Three strictly correlated electrons in a dot of 15 squares

In the continuous plane, the density ρ is constant on unit squares, listed with their lowest corners: A (1,0) 0.1, B (2,0) 0.25, C (3,0) 0.3, D (1,1) 0.15, E (2,1) 0.3, F (3,1) 0.25, G (1,2) 0.2, H (2,2) 0.3, J (3,2) 0.15, K (0,3) 0.1, L (1,3) 0.3, M (2,3) 0.25, P (3,3) 0.1, Q (4,3) 0.15, R (3,4) 0.1. Pairs at distance d repel with w = 1/d. V is the least mean repulsion of any plan, a joint distribution of the 3 positions with density ρ.

Bounds on V are rounded outwards (lower ones down, upper ones up). Gaps come from the printed numbers.

With ∫rρ = (7.75, 6.6) and ∫r²ρ = 42.00, the mean d² of a pair is at most (42.00 − 103.62/3) = 7.46, which would need a fixed centre of mass. As w is falling and convex in d², V ≥ 1.098.

A plan on cell centres becomes a continuous one, with the same distances, when all particles slide together across their cells. This one gives V ≤ 1.307:
probability | cells | d² | repulsion, rounded
0.05 | AFH | 5, 5, 2 | 0.447 + 0.447 + 0.707 = 1.601
0.05 | AFM | 5, 10, 5 | 0.447 + 0.316 + 0.447 = 1.210
0.15 | BGJ | 5, 5, 4 | 0.447 + 0.447 + 0.500 = 1.394
0.1 | BHR | 4, 17, 5 | 0.500 + 0.243 + 0.447 = 1.190
0.05 | CEL | 2, 13, 5 | 0.707 + 0.277 + 0.447 = 1.431
0.05 | CEM | 2, 10, 4 | 0.707 + 0.316 + 0.500 = 1.523
0.05 | CGP | 8, 9, 5 | 0.354 + 0.333 + 0.447 = 1.134
0.1 | CHK | 5, 18, 5 | 0.447 + 0.236 + 0.447 = 1.130
0.05 | CHL | 5, 13, 2 | 0.447 + 0.277 + 0.707 = 1.431
0.15 | DFM | 4, 5, 5 | 0.500 + 0.447 + 0.447 = 1.394
0.05 | ELP | 5, 5, 4 | 0.447 + 0.447 + 0.500 = 1.394
0.15 | ELQ | 5, 8, 9 | 0.447 + 0.354 + 0.333 = 1.134

For a lower bound, take any plan and round each coordinate up or down at random, independently and without bias, to a mesh of spacing h. That adds a variance of h²/6 on average, so if w″ ≤ κ the repulsion rises by at most κh²/6 for each pair and axis, or κh² in all. Lowering 1/d to (3c² − d²)/(2c³) for d < c makes κ = 2/c³. Whatever the plan, each cell's weight goes equally to its corners, giving node occupations m. So for any potential u on the nodes, the rounded plan costs at least the mesh bound, Σmu + min(repulsion − Σu), minimized over all their configurations. For h = 1 and c = 2.5, with an optimal u rounded:
y = 0, x = 1, 2, 3, 4: m = 0.025, 0.0875, 0.1375, 0.075; u = 0.129, 0.238, 0.238, 0.151
y = 1, x = 1, 2, 3, 4: m = 0.0625, 0.2, 0.275, 0.1375; u = 0.276, 0.432, 0.438, 0.303
y = 2, x = 1, 2, 3, 4: m = 0.0875, 0.2375, 0.25, 0.1; u = 0.335, 0.507, 0.523, 0.347
y = 3, x = 0, 1, 2, 3, 4, 5: m = 0.025, 0.15, 0.2625, 0.2, 0.1, 0.0375; u = 0.078, 0.288, 0.432, 0.438, 0.292, 0.11
y = 4, x = 0, 1, 2, 3, 4, 5: m = 0.025, 0.1, 0.1375, 0.1125, 0.0875, 0.0375; u = 0, 0.129, 0.238, 0.238, 0.151, 0.032
y = 5, x = 3, 4: m = 0.025, 0.025; u = 0.048, 0.002
Rounded down, Σmu is 1.0165 and the minimum is 0.1084, with particles at (2, 2), (2, 2) and (5, 3).

Finer meshes, with upper bounds from sliding plans across cells of side h (the best of which stands for V in gap/V), give
h | nodes | c | mesh bound | κh², rounded up | V ≥ | V ≤ | gap/V | time
1 | 26 | 2.5 | 1.124 | 0.128 | 0.996 | 1.307 | 25% | 0.03 s
1/2 | 81 | 2.2 | 1.185 | 0.047 | 1.138 | 1.242 | 8.5% | 0.09 s
1/3 | 166 | 2.2 | 1.191 | 0.021 | 1.170 | 1.233 | 5.1% | 0.4 s
1/4 | 281 | 2.1 | 1.202 | 0.014 | 1.188 | 1.230 | 3.4% | 2 s

Averages over the finest plan (uncertified):
one electron in | the others' centre | nearest neighbour
A, around (1.5, 0.5) | (2.7, 2.5) | 2.3
B, around (2.5, 0.5) | (2.4, 3.0) | 2.1
C, around (3.5, 0.5) | (2.3, 2.9) | 2.2
D, around (1.5, 1.5) | (3.1, 2.3) | 2.1
E, around (2.5, 1.5) | (2.7, 2.8) | 2.0
F, around (3.5, 1.5) | (2.0, 2.4) | 2.1
G, around (1.5, 2.5) | (3.4, 2.3) | 2.0
H, around (2.5, 2.5) | (2.6, 2.1) | 2.1
J, around (3.5, 2.5) | (1.8, 2.1) | 2.1
K, around (0.5, 3.5) | (2.8, 1.7) | 2.5
L, around (1.5, 3.5) | (2.9, 1.5) | 2.2
M, around (2.5, 3.5) | (2.7, 1.3) | 2.1
P, around (3.5, 3.5) | (2.3, 1.6) | 2.3
Q, around (4.5, 3.5) | (2.2, 2.0) | 2.6
R, around (3.5, 4.5) | (2.6, 1.5) | 2.6